Closing an energy window from both sides: 6 electrons in 5 orbitals of the molecule C#C[As](N)N

The molecule C₂H₅AsN₂ (SMILES C#C[As](N)N, with its heavy atoms numbered from the left). Bond lengths in Å: C1–C2 1.20; C2–As 1.89. We keep 6 electrons in 5 atom-centred combinations of RHF/def2-SVP orbitals, and freeze the other 58. They are 1 = sp(C2→As), 2 = sp(As→C2), 3 = sp(As), 4 = p(C1), 5 = p(C2).

H = Σ h_pq E_pq + ½ Σ (pq|rs)(E_pq E_rs − δ_qr E_ps), where E_pq = a_p†a_q + b_p†b_q, and a and b annihilate up and down electrons. Our bounds are for this finite model, defined by these rounded integrals, with h_pq = h_qp, (pq|rs) = (qp|rs) = (rs|pq) and all others zero. All energies are in millihartree.
h11 = −2474, h22 = −1896, h33 = −1996, h44 = −1525, h55 = −2111, h12 = −382, h13 = −11, h14 = −1, h23 = −223, h24 = 1, h34 = −1, h35 = 3, h45 = −153
(11|11) = 784, (11|22) = 397, (11|33) = 267, (11|44) = 302, (11|55) = 602, (22|22) = 474, (22|33) = 383, (22|44) = 188, (22|55) = 310, (33|33) = 503, (33|44) = 152, (33|55) = 223, (44|44) = 618, (44|55) = 355, (55|55) = 630
(12|12) = 16, (13|13) = 5, (14|14) = 4, (15|15) = 73, (23|23) = 48, (24|24) = 1, (25|25) = 5, (35|35) = 1, (45|45) = 7
(11|12) = 20, (11|13) = −33, (11|14) = −1, (11|15) = −1, (11|23) = 50, (11|45) = −24, (22|12) = 27, (22|13) = −2, (22|23) = 46, (22|45) = −6, (33|12) = −5, (33|13) = 11, (33|45) = −2, (44|12) = 6, (44|13) = −13, (44|15) = 1, (44|23) = 17, (44|45) = −12, (55|12) = 7, (55|13) = −28, (55|15) = −2, (55|23) = 38, (55|45) = −13
(12|13) = −2, (12|23) = 13, (12|45) = 1, (13|23) = −9, (13|45) = 1, (14|15) = −11, (14|25) = −1, (14|35) = 1, (15|24) = 2, (15|25) = 4, (15|34) = 1, (15|35) = −5, (23|45) = −1, (24|25) = 1, (25|34) = 1

We want a narrow window on the energy E of the lowest singlet. Is the lower bound or the trial state more at fault? The variational 2-RDM (two-electron reduced density matrix) lower bound, or bootstrap, is a semidefinite program. Its unknowns are the one- and two-body moments (expectation values), and it minimizes ⟨H⟩ under conditions that the true state meets. The moments that it finds, the minimizer, need not be those of any state. They can be taken real, and averaged over spin rotations. We start with the sum rules ⟨N⟩ = 6, ⟨E_pq N⟩ = 6⟨E_pq⟩ and ⟨S²⟩ = 0, and with ⟨O†O⟩ ≥ 0 for every O that removes two electrons (the P condition), adds two (Q) or moves one (G). At each step we try further conditions, going on to larger ones, up to a limit, if none gains much. We shortlist them by their results, and from that list keep the cheapest that gains at least three quarters as much as the best. We then try some larger trial states, and take the smallest that would gain more than that condition did. As if full CI were out of reach, we allow at most 42 coefficients.

For orbital 1, say, α1 = a1†a1, β1 = b1†b1, α1′ = 1 − α1, n1 = E11, m1 = 2 − n1, q1 = n1 − 1, and S1 is its spin. A configuration lists the number of electrons in each orbital. The upper bound comes from a cheap configuration-interaction (CI) trial state, here CI with a fixed number of electrons in each group of orbitals (2 in {1,2}, 2 in {3}, 2 in {4,5}), at −8270.608. Its main configurations, with their weights rounded down, are 11211 34.8%, 20211 24.5%, 11202 10.1%, 11220 7.7%, 20220 7.0%, 02211 6.4%. We pair the orbitals whose charges are most anticorrelated in the minimizer, and later add configurations in order of their gains in perturbation theory. Numbers are computed in floating point unless they are called proved. Proved bounds are rounded outwards. Unproved energies and gains can be off by 1 in their last digit, as we round them so that they add up. Working uses the printed numbers, an expectation value given without working uses the unrounded moments, and a 0 may be a small number rounded.

Step 1. P, Q and G give −8274.954, which leaves a gap of 4.346. We show a few of the moments, rounded, in units of 10⁻⁵. We mostly pick ones that differ a lot from the trial state's, or that a test below depends on.
moment | meaning | trial state | minimizer
m3 | holes in sp(As) | 0 | 295
S1·S5 | spin correlation of sp(C2→As) and p(C2) | 1601 | 1912
S2·S4 | spin correlation of sp(As→C2) and p(C1) | 1601 | 1895
S4·S5 | spin correlation of p(C1) and p(C2) | −49261 | −49516
E23 | an electron from sp(As) to sp(As→C2) | 0 | 861
E23² | a pair from sp(As) to sp(As→C2) | 0 | −3852
E41E42 | electrons from sp(C2→As) to p(C1) and from sp(As→C2) to p(C1) | 0 | −1880
Against the trial state, the minimizer changes the terms of H that move no electrons by −1.87. Among the others, it saves most on moving a pair from sp(As) to sp(As→C2) (−1.85), then an electron from sp(As) to sp(As→C2) (−1.67), then an electron from sp(As) to sp(C2→As) (−0.81).

Erdahl's T1 condition is ⟨O†O + OO†⟩ ≥ 0 for any sum O of products of three annihilators. The three-body terms cancel. T2 is like T1, but for products of a creator followed by two annihilators. The negative eigenvalues of the whole T1 matrix, over spin orbitals, add up to −2643 in those units, with most weight on products of the orbitals 145 (9%), 122 (9%), 455 (9%) and 125 (9%). Those of T2 add up to −16813, led by 2†45 (5%), 4†12 (5%), 1†45 (5%) and 5†12 (5%).

To find the numbered tests, we scan thousands of simple inequalities at the minimizer, and pick a few that it breaks, favouring short ones with a large estimated gain.

(1) This tests the amplitude for moving two electrons from sp(As→C2) and p(C1) to sp(C2→As) and p(C2) with the T2 operators u = b2†a4a5, v = b4†a1a5 and w = b4†a2a4, writing (u,v) for ⟨u†v + vu†⟩.
(u,u) = ⟨β2′α4α5 + β2α4′α5′⟩ = ⟨β2 − β2α4 − β2α5 + α4α5⟩ = 36305 − 16379 − 19955 + 22 = −7, which is already impossible
(v,v) = ⟨α1β4′α5 + α1′β4α5′⟩ = ⟨β4 − α1β4 + α1α5 − β4α5⟩ = 49053 − 32768 + 32343 − 33033 = 15595
(w,w) = ⟨α2α4β4′ + α2′α4′β4⟩ = ⟨β4 + α2α4 − α2β4 − α4β4⟩ = 49053 + 17643 − 16379 − 16024 = 34293
(u,v) = ⟨−a4†b4†b2a1⟩ = 940
(u,w) = ⟨a5†b4†b2a2⟩ = 1014
(v,w) = ⟨a1†a5†a4a2⟩ = 21384
For O = 19u − 2v + w, (O,O) = 361(−7) + 4(15595) + 34293 − 76(940) + 38(1014) − 4(21384) = −24298, which is impossible. The trial state gives 11524.

T2′ extends T2 by letting each of its two squares add its own single annihilators, on any of the same orbitals, to O. Braces limit O to some orbitals. Three sets in braces give the orbitals for each of O's three factors. Doublet or quartet limits O to that spin.
A condition's cost is its number of Lagrange multipliers: one for an equation or inequality, and r(r + 1)/2 for each spin block with r rows, which makes 1000 for P, Q and G. Its least eigenvalue is that of its matrix at the current minimizer, in the moments' units, with a row for each distinct product of operators. Its gain is the rise in the bound when we add it and solve again.
To search for good orbitals for a type of condition, we estimate the gains of many choices, solve with up to three of the most promising, and list the best. Other candidates may just take the orbitals of a numbered test. In all we solve with 11 conditions, and list 5.
condition | cost | least eigenvalue | gain
(1) with any coefficients | 6 | −78 | 0.239
T1 on {4}{1,4}{1,5} | 16 | −61 | 0.294
doublet T2 on {1,2}†{4,5}{4,5} | 36 | −182 | 0.578
quartet T2 on {2,4,5} | 45 | −107 | 0.414
T2′ on {2}†{4}{4,5} | 46 | −62 | 0.107
We keep doublet T2 on {1,2}†{4,5}{4,5}, and the gap falls to 3.768.

We can also lower the upper bound. The trial state has 10 coefficients, one for each spin-adapted configuration, and we try some with more.
trial state | coefficients | fall in energy
the same CI with 22011, 00222 and 21102 added | 13 | 1.341
the same CI with 22011, 00222, 21102, 12120, 22020, 12111, 21111 and 22002 added | 20 | 2.490
CI with at most two singly occupied orbitals | 40 | −377.089
We move to the same CI with 22011, 00222 and 21102 added, at −8271.949, and the gap falls to 2.427.

Step 2. The unit is now 10⁻⁴.
moment | meaning | trial state | minimizer
m3 | holes in sp(As) | 8 | 32
q4 | excess electrons in p(C1) | −218 | −187
E23 | an electron from sp(As) to sp(As→C2) | −39 | 71
E41E52 | electrons from sp(C2→As) to p(C1) and from sp(As→C2) to p(C2) | 115 | 195
E51E42 | electrons from sp(C2→As) to p(C2) and from sp(As→C2) to p(C1) | 95 | 177

The negative eigenvalues of T1 add up to −124, led by 122 (12%), 445 (11%), 145 (9%) and 112 (8%). Those of T2 add up to −875, led by 4†12 (5%), 2†45 (5%), 4†25 (4%) and 5†12 (4%).

(2) This tests the amplitude for moving two electrons from sp(C2→As) and p(C1) to sp(As→C2) and p(C2) with the T2 operators u = b2†a4a5, v = b4†a1a4 and w = b4†a2a5.
(u,u) = ⟨β2′α4α5 + β2α4′α5′⟩ = ⟨β2 − β2α4 − β2α5 + α4α5⟩ = 3624 − 1646 − 1984 + 9 = 3
(v,v) = ⟨α1α4β4′ + α1′α4′β4⟩ = ⟨β4 + α1α4 − α1β4 − α4β4⟩ = 4907 + 3154 − 3267 − 1617 = 3177
(w,w) = ⟨α2β4′α5 + α2′β4α5′⟩ = ⟨β4 − α2β4 + α2α5 − β4α5⟩ = 4907 − 1646 + 1870 − 3292 = 1839
(u,v) = ⟨a5†b4†b2a1⟩ = 92
(u,w) = ⟨−a4†b4†b2a2⟩ = 44
(v,w) = ⟨a2†a5†a4a1⟩ = 2336
For O = 8u − v + w, (O,O) = 64(3) + 3177 + 1839 − 16(92) + 16(44) − 2(2336) = −232, which is impossible. The trial state gives 166. Mixing in 232/398 ≈ 58% of the trial state would repair it, so alone it can close at most that much of the gap.

We solve with 18 conditions, and list 9.
condition | cost | least eigenvalue | gain
(2) alone | 1 | – | 0.049
quartet T2 on {2,4,5} | 45 | −2.0 | 0.037
quartet T2 on {2,4}†{1,2,4}{2,4,5} | 78 | −9.3 | 0.228
T2′ on {1,2} | 81 | 3.3 | 0.000
T1 on {2,4}{4,5}{1,2,4} | 101 | −7.2 | 0.243
T2′ on {1,2}†{4}{4,5} | 108 | −0.52 | 0.012
T1 on {1,2,4,5} | 220 | −9.3 | 0.384
T2′ on {1,2,3}†{4,5}{4,5} | 259 | −5.0 | 0.119
T2 on {1,2,5}†{1,4}{4,5} | 276 | −7.5 | 0.306
The last addition has cut the gain of quartet T2 on {2,4,5} from 0.414 to 0.037. We keep T1 on {1,2,4,5}, and the gap falls to 2.043.

trial state | coefficients | fall in energy
the same CI with 22020, 22002 and 21111 added | 17 | 0.726
the same CI with 22020, 22002, 21111, 12111, 12120, 21120, 22200 and 12102 added | 23 | 1.288
We move to the same CI with 22020, 22002 and 21111 added, at −8272.675, and the gap falls to 1.317.

Step 3.
moment | meaning | trial state | minimizer
S1·S4 | spin correlation of sp(C2→As) and p(C1) | −172 | −206
S2·S4 | spin correlation of sp(As→C2) and p(C1) | 162 | 194
S2·S5 | spin correlation of sp(As→C2) and p(C2) | −173 | −206
E23 | an electron from sp(As) to sp(As→C2) | −131 | 79
E23² | a pair from sp(As) to sp(As→C2) | −336 | −397
Against the trial state, the minimizer changes the terms of H that move no electrons by −0.83. Among the others, it saves most on moving an electron from sp(As) to sp(As→C2) (−3.34).

The negative eigenvalues of T1 add up to −91, led by 112 (11%), 122 (10%), 455 (8%) and 445 (8%). Those of T2 add up to −732, led by 4†12 (4%), 4†25 (3%), 2†45 (3%) and 5†14 (3%).

We solve with 13 conditions, and list 5.
condition | cost | least eigenvalue | gain
T1 on {1,2,3}{1,2,5}{1,2,5} | 163 | −4.3 | 0.071
T2 on {1,2,5}†{1,4}{4,5} | 276 | −2.0 | 0.051
quartet T2 on {1,2,3,4,5}†{1,4,5}{2,4,5} | 465 | −4.7 | 0.371
T2′ on {1,2}†{4,5}{1,2,5} | 520 | −5.6 | 0.166
doublet T2 on {1,2,3,5}†{1,2}{4,5} | 528 | −6.4 | 0.177
We keep quartet T2 on {1,2,3,4,5}†{1,4,5}{2,4,5}, and the gap falls to 0.946.

trial state | coefficients | fall in energy
the same CI with 12120, 12111 and 22200 added | 21 | 0.465
the same CI with 12120, 12111, 22200, 21120, 12102, 10122, 01122 and 21201 added | 26 | 0.607
We move to the same CI with 12120, 12111 and 22200 added, at −8273.140, and the gap falls to 0.481.

Step 4.
moment | meaning | trial state | minimizer
q1q5 | excess electrons in sp(C2→As) times excess electrons in p(C2) | −255 | −277
S1·S4 | spin correlation of sp(C2→As) and p(C1) | −176 | −182
S2·S4 | spin correlation of sp(As→C2) and p(C1) | 164 | 171
E23 | an electron from sp(As) to sp(As→C2) | 19 | 78
E23² | a pair from sp(As) to sp(As→C2) | −355 | −367

The negative eigenvalues of T1 add up to −25, led by 255 (9%), 122 (9%), 144 (7%) and 125 (7%). Those of T2 add up to −234, led by 4†25 (4%), 1†12 (4%), 4†45 (3%) and 5†45 (3%).

We can ask that a few orbitals have a positive reduced density matrix, with only the electron numbers and spins that the other orbitals can complete. Its higher moments are new unknowns, shared with any other condition on those orbitals. A density matrix has a row for each allowed state. Higher moments are chosen to make the least eigenvalue as large as possible, even where kept conditions share them.
We solve with 6 conditions, and list 5.
condition | cost | least eigenvalue | gain
quartet T2 on {2,3,4,5}†{1,2,4}{2,3,4} | 300 | −1.0 | 0.024
density matrices of {1,2,3}, {1,2,4}, {1,2,5} and {1,3,4} | 364 | −0.21 | 0.100
density matrix of {1,2,3,4} | 475 | −0.26 | 0.164
doublet T2 on {1,2,3,5}†{1,2}{4,5} | 528 | −1.4 | 0.024
all of T1 | 875 | −3.1 | 0.132
We keep the density matrix of {1,2,3,4}, and the gap falls to 0.317.

trial state | coefficients | fall in energy
the same CI with 21120, 10122 and 01122 added | 24 | 0.136
the same CI with 21120, 10122, 01122, 21201, 11112, 11121, 20112 and 02022 added | 31 | 0.154
The condition gained more, so the trial state stays.

We stop here, at our limit of four steps.

These four additions cost 1196. Leaving out each addition in turn would lose 0.000, 0.000, 0.083 and 0.164. So T1 on {1,2,4,5}, for one, could now be dropped. For comparison, with the last trial state, P, Q and G would leave 0.382 with all of T1 at a cost of 875, or 0.183 with all of T2′ at a cost of 10455.

For the conditions that we kept, the Lagrange multipliers write H as a constant plus terms with nonnegative expectation values (a sum-of-squares certificate, too long to print). Rounding them and the trial state, checking in exact arithmetic and rounding the result outwards proves −8273.457 ≤ E ≤ −8273.139.
Evaluating the certificate in the trial state shows where the remaining gap is, rounded so as to add up: 0.002 in P, 0.016 in Q, 0.121 in G, 0.001 in T1 on {1,2,4,5}, 0.049 in quartet T2 on {1,2,3,4,5}†{1,4,5}{2,4,5} and 0.128 in the density matrix of {1,2,3,4}. The other condition has under 0.001. Full CI, which is affordable here, gives −8273.316, so 0.176 of the gap is the trial state's own error.